Slowest relaxation of exchange of single quanta between equally spaced levels

N particles react by
A + C ⇌ 2B, k = 18 forward, 8 back
A + D ⇌ B + C, k = 3 forward, 2 back
A + E ⇌ B + D, k = 3 forward, 2 back
B + D ⇌ 2C, k = 4 forward, 6 back
B + E ⇌ C + D, k = 2 forward, 3 back
C + E ⇌ 2D, k = 2 forward, 2 back
at rates k·nn′/N, or k·n(n − 1)/N for like reactants. Bound the master equation's least nonzero decay rate Δ, over all compositions, as N → ∞.

All bounds are rounded outwards (lower ones down, upper ones up). The percentage width comes from the printed bounds.

Write dp/dt = −Hp/N. Detailed balance holds at A:B:C:D:E = 2:3:2:2:2, so H is similar to a sum of positive terms hᵢⱼ, one for each pair of particles. It conserves n(B) + 2n(C) + 3n(D) + 4n(E). Two particles: H = [[18,−16], [−18,16]] on AC,BB; H = [[3,−2], [−3,2]] on AD,BC; H = [[3,−2,0], [−3,6,−12], [0,−4,12]] on AE,BD,CC; H = [[2,−3], [−2,3]] on BE,CD; H = [[2,−4], [−2,4]] on CE,DD; and H = 0 on any other pair. So a pair term has norm 34.

Upper bounds. The fractions obey a′ = −18ac − 3ad − 3ae + 8b² + 2bc + 2bd, b′ = 36ac + 3ad + 3ae − 16b² − 2bc − 6bd − 2be + 6c² + 3cd, c′ = −18ac + 3ad + 8b² − 2bc + 8bd + 2be − 12c² − 3cd − 2ce + 2d², d′ = −3ad + 3ae + 2bc − 6bd + 2be + 6c² − 3cd + 4ce − 4d², e′ = −3ae + 2bd − 2be + 3cd − 2ce + 2d². Near an equilibrium, linear observables are eigenfunctions up to an error of order 1/√N, so each nonzero eigenvalue x of the linearized dynamics is at least Δ. Among the species present, its matrix is minus the Jacobian. For absent species it is instead minus the rate matrix of one such particle in that background, which counts as lost when a reaction leaves two of them. A search for equilibria with low x gave these examples. By composition A:B:C:D:E,
1:0:0:0:0 has [[0,0,0,0,0], [0,0,0,0,0], [0,0,18,0,0], [0,0,0,3,0], [0,0,0,0,3]], x²(x − 3)²(x − 18) = 0, so Δ ≤ 3.
0:0:0:0:1 has [[3,0,0,0,0], [0,2,0,0,0], [0,0,2,0,0], [0,0,0,0,0], [0,0,0,0,0]], x²(x − 2)²(x − 3) = 0, so Δ ≤ 2.
1:9:36:216:1296 has [[5184,−648,0,−15,3], [−5832,4248,−1098,−57,15], [0,−4392,4140,−831,54], [−3240,−1368,−4986,1893,−165], [3888,2160,1944,−990,93]]/1558, so Δ ≤ 1.804.
2:3:2:2:2 has [[48,−56,30,0,6], [−84,116,−96,6,0], [30,−64,100,−32,−2], [0,4,−32,46,−20], [6,0,−2,−20,16]]/11, x²(1331x³ − 39446x² + 284196x − 554760) = 0, so Δ ≤ 3.281.
1:3:4:8:16 has [[144,−72,12,−3,3], [−216,184,−102,3,3], [48,−136,176,−47,2], [−24,8,−94,97,−25], [48,16,8,−50,17]]/32, x²(16384x³ − 316416x² + 1717712x − 2685483) = 0, so Δ ≤ 2.791.

Lower bounds. H² sums products of pair terms that coincide (≥ 0), share one particle (T) or are disjoint (R ≥ 0). If T + tR ≥ κH for n particles and some fixed t, averaging over the n-subsets of N particles gives T + tR(n − 3)/(N − 3) ≥ κH(N − 2)/(n − 2). For large N the left side is at most H², so Δ ≥ κ/(n − 2). For n = 3, κ is the least generalized eigenvalue away from the zero mode. On the classes of connected states on which H acts:
AAC,ABB: H = [[36,−16], [−36,16]], T = [[648,−288], [−648,288]], κ = 18
AAD,ABC,BBB: H = [[6,−2,0], [−6,20,−48], [0,−18,48]], T = [[18,−42,96], [−126,654,−1632], [108,−612,1536]], κ² − 35κ + 60 = 0, κ = (35 − √985)/2
AAE,ABD,ACC,BBC: H = [[6,−2,0,0], [−6,9,−12,−4], [0,−4,48,−16], [0,−3,−36,20]], T = [[18,−12,0,8], [−36,48,−324,96], [0,−108,1512,−528], [18,72,−1188,424]], 4κ³ − 143κ² + 525κ − 54 = 0, κ = 0.1059
ABE,ACD,BBD,BCC: H = [[5,−3,−4,0], [−2,24,−16,−4], [−3,−18,28,−12], [0,−3,−8,16]], T = [[18,0,−48,36], [0,240,−248,52], [−36,−279,456,−240], [18,39,−160,152]], 49κ³ − 1256κ² + 8097κ − 12906 = 0, κ = 2.410
ACE,ADD,BBE,BCD,CCC: H = [[23,−4,−16,−2,0], [−2,10,0,−2,0], [−18,0,20,−3,0], [−3,−6,−4,11,−36], [0,0,0,−4,36]], T = [[192,−96,−136,6,0], [−48,66,40,−28,72], [−153,90,136,−42,108], [9,−84,−56,180,−1044], [0,24,16,−116,864]], 65κ⁴ − 2771κ³ + 34326κ² − 147470κ + 187392 = 0, κ = 2.233
ADE,BCE,BDD,CCD: H = [[6,−2,−4,0], [−3,6,−4,−6], [−3,−2,16,−12], [0,−2,−8,18]], T = [[24,−6,−44,36], [−9,30,−4,−66], [−33,−2,168,−180], [18,−22,−120,210]], 13κ³ − 279κ² + 1655κ − 2773 = 0, κ = 2.908
AEE,BDE,CCE,CDD: H = [[6,−2,0,0], [−6,8,−12,−6], [0,−4,16,−4], [0,−2,−4,10]], T = [[18,−10,0,12], [−30,36,−48,−30], [0,−16,104,−56], [12,−10,−56,74]], 3κ³ − 46κ² + 198κ − 233 = 0, κ = 1.942
BEE,CDE,DDD: H = [[4,−3,0], [−4,5,−12], [0,−2,12]], T = [[8,−12,36], [−16,34,−132], [8,−22,96]], κ² − 10κ + 10 = 0, κ = 5 − √15
CEE,DDE: H = [[4,−4], [−4,4]], T = [[8,−8], [−8,8]], κ = 2
So Δ ≥ 0.105.
For n = 4, t = 1, κ is the least generalized eigenvalue away from the zero mode. On the worst classes of connected states on which H acts:
AAAE,AABD,AACC,ABBC,BBBB: H = [[9,−2,0,0,0], [−9,12,−12,−4,0], [0,−4,84,−16,0], [0,−6,−72,38,−96], [0,0,0,−18,96]], T + R = [[54,−24,0,8,0], [−108,114,−648,12,384], [0,−216,5616,−1392,1536], [54,18,−6264,3172,−9600], [0,108,1296,−1800,7680]], 11κ⁴ − 1745κ³ + 74090κ² − 616200κ + 1035072 = 0, κ = 2.263
AABE,AACD,ABBD,ABCC,BBBC: H = [[8,−3,−4,0,0], [−2,45,−16,−4,0], [−6,−36,31,−12,−6], [0,−6,−8,52,−48], [0,0,−3,−36,54]], T + R = [[54,0,−72,36,24], [0,1362,−632,−176,288], [−108,−1422,936,−420,96], [36,−264,−280,3116,−3408], [18,324,48,−2556,3000]], κ = 3.520
BEEE,CDEE,DDDE: H = [[6,−3,0], [−6,7,−12], [0,−4,12]], T + R = [[24,−24,36], [−48,76,−156], [24,−52,120]], κ² − 14κ + 28 = 0, κ = 7 − √21
So Δ ≥ 1.13.

Lower bounds on Δ as n grows. Knabe's version uses only the n-particle gap ε and the pair term's norm, and the other columns are κ/(n − 2):
n | largest matrix | gap ε of H ≥ | Knabe (ε − 34)/(n − 2) | t = 0 | t = 1 | t = 100 | seconds
3 | 5 | 6.048 | none | 0.105 | 0.105 | 0.105 | 0.08
4 | 8 | 7.575 | none | 1.06 | 1.13 | 1.20 | 0.1
5 | 12 | 9 | none | 1.26 | 1.26 | 1.26 | 0.1
7 | 24 | 12 | none | 1.35 | 1.35 | 1.35 | 0.2
10 | 55 | 16.73 | none | 1.43 | 1.43 | 1.43 | 0.6
15 | 150 | 24.99 | none | 1.51 | 1.51 | 1.51 | 2

So 1.51 ≤ Δ ≤ 1.804, a width of 16% of the upper bound. A worst state (uncertified) at n = 15, t = 100 has mean composition ≈0:5:1:4:90%, against <1:1:2:14:83% for the best equilibrium above.